The order of the low levels of He₂H₂⁴⁺ (regular tetrahedron, R = 1.5 bohr)

Two electrons move in the continuum around fixed nuclei: He(1), He(2), H(1) and H(2) form a regular tetrahedron of edge R, where R = 1.5. In atomic units Ĥ = h₁ + h₂ + 1/r₁₂, with h = −∇²/2 − 2/r_He(1) − 2/r_He(2) − 1/r_H(1) − 1/r_H(2). Energies omit the nuclear repulsion, 1/1.5 + 4·2/1.5 + 4/1.5 ≈ 8.667. The point group is C2v, with He(1) at (0.75, 0, 0.35), He(2) at (−0.75, 0, 0.35), H(1) at (0, −0.75, −0.71) and H(2) at (0, 0.75, −0.71). Levels are numbered 1¹A₁, 2¹A₁, … in each sector. How much of their order can be proved?

Bounds are rounded outwards (lower ones down, upper ones up). Gaps come from the printed numbers.

The states of h below −0.87 are counted by the eigenvalues above 1 of its Birman–Schwinger kernel. Expanding that in 2024 Sturmians, with a bound on the rest, shows that eigenvalue number 30 is at most 0.95, so there are only 29: 12×a₁ + 7×b₁ + 7×b₂ + 3×a₂. Gaussian orbitals |i⟩ approximate those, and 4×a₁ + 2×b₁ + b₂ + a₂ more allow for correlation. Bounds on their residuals prove h ≥ Σ eᵢ|i⟩⟨i| − 0.87(1 − P), where P projects on all 37. These are the main ones used below, with their radius about the centre of charge, their mean inverse distance from each kind of centre (which shows where they sit) and their e:

orbital | √⟨r²⟩ | ⟨1/r_He(1)⟩ | ⟨1/r_H(1)⟩ | e
1a₁ | 0.962 | 1.33 | 0.80 | −5.133
1b₁ | 1.16 | 1.46 | 0.66 | −4.097
2a₁ | 1.34 | 0.81 | 1.02 | −3.294
1b₂ | 1.42 | 0.71 | 0.94 | −3.047
3a₁ | 2.1 | 0.61 | 0.52 | −2.220
4a₁ | 1.8 | 0.75 | 0.56 | −2.099
2b₁ | 2.0 | 0.63 | 0.61 | −2.009

Without repulsion a configuration has its bare energy, the sum of its e. A state with an electron outside P is only known to lie above −5.133 − 0.87 = −6.003, a ceiling on every bound from these orbitals. Bazley's projection restores part of the repulsion: by Cauchy–Schwarz, 1/r₁₂ is at least the operator that is (Q r₁₂ Q)⁻¹ on a set Q of configurations and 0 elsewhere, so that replacement lowers every level. Here Q holds all 1369 products, and the true Ĥ in the same space gives upper bounds (43 s). Each gap is relative to the level's distance below the one-electron ion at −5.131.

level | leading configuration (uncertified) | its bare energy | lower | upper | gap
1¹A₁ | (1a₁)² 96% | −5.133 − 5.133 = −10.266 | −9.332 | −9.285 | 1.1%
1³B₁ | 1a₁ 1b₁ over 99% | −5.133 − 4.097 = −9.230 | −8.575 | −8.559 | 0.47%
1¹B₁ | 1a₁ 1b₁ 95% | −5.133 − 4.097 = −9.230 | −8.118 | −8.028 | 3.1%
1³A₁ | 1a₁ 2a₁ 99% | −5.133 − 3.294 = −8.427 | −7.798 | −7.777 | 0.79%
2¹A₁ | 1a₁ 2a₁ 87% | −5.133 − 3.294 = −8.427 | −7.671 | −7.626 | 1.8%
1³B₂ | 1a₁ 1b₂ 99% | −5.133 − 3.047 = −8.180 | −7.563 | −7.540 | 0.95%
1¹B₂ | 1a₁ 1b₂ 96% | −5.133 − 3.047 = −8.180 | −7.449 | −7.392 | 2.5%
3¹A₁ | (1b₁)² 79% | −4.097 − 4.097 = −8.194 | −7.279 | −7.200 | 3.8%
2³A₁ | 1a₁ 3a₁ 97% | −5.133 − 2.220 = −7.353 | −6.855 | −6.841 | 0.82%
4¹A₁ | 1a₁ 3a₁ 93% | −5.133 − 2.220 = −7.353 | −6.789 | −6.756 | 2.0%
2³B₁ | 1b₁ 2a₁ 94% | −4.097 − 3.294 = −7.391 | −6.781 | −6.760 | 1.3%
2¹B₁ | 1b₁ 2a₁ 60% | −4.097 − 3.294 = −7.391 | −6.778 | −6.758 | 1.2%
3³A₁ | 1a₁ 4a₁ 96% | −5.133 − 2.099 = −7.232 | −6.666 | −6.639 | 1.8%
3³B₁ | 1a₁ 2b₁ 90% | −5.133 − 2.009 = −7.142 | −6.628 | −6.610 | 1.2%

The same calculation puts every other level at −6.602 or above, so exactly 7·1 + 7·3 = 28 states lie lower, counting each level's spin and spatial degeneracy. The proved order is 1¹A₁ < 1³B₁ < 1¹B₁ < 1³A₁ < 2¹A₁ < 1³B₂ < 1¹B₂ < 3¹A₁ < 2³A₁ < {4¹A₁, 2³B₁, 2¹B₁} < 3³A₁ < 3³B₁, with overlapping enclosures in braces. Repulsion puts 2³A₁ below 2¹B₁, although 1a₁ 3a₁ starts 0.038 above 1b₁ 2a₁.

Separate Temple–Lehmann bounds with correlated Gaussians narrow 1¹A₁ to [−9.2899040, −9.2898241], 1³B₁ to [−8.5608513, −8.5608012], 1¹B₁ to [−8.038316, −8.038118], 2³B₁ to [−6.7652, −6.7630] and 3³B₁ to [−6.6175, −6.6136].

Where one configuration makes up at least half of both a triplet and a singlet of the same symmetry, the best of these enclosures test Hund's rule. The means are those of the pure configuration in each spin:

configuration | levels | ⟨r₁₂⟩ | ⟨1/r₁₂⟩ | singlet − triplet | lower level
1a₁ 1b₁ | 1³B₁, 1¹B₁ | 1.65, 1.02 | 0.680, 1.32 | [0.5224852, 0.5227333] | triplet
1a₁ 2a₁ | 1³A₁, 2¹A₁ | 1.72, 1.44 | 0.664, 0.908 | [0.106, 0.172] | triplet
1a₁ 1b₂ | 1³B₂, 1¹B₂ | 1.75, 1.50 | 0.656, 0.847 | [0.091, 0.171] | triplet
1a₁ 3a₁ | 2³A₁, 4¹A₁ | 2.17, 2.11 | 0.534, 0.653 | [0.052, 0.099] | triplet
1b₁ 2a₁ | 2³B₁, 2¹B₁ | 1.75, 1.68 | 0.651, 0.778 | [−0.0150, 0.0072] | undecided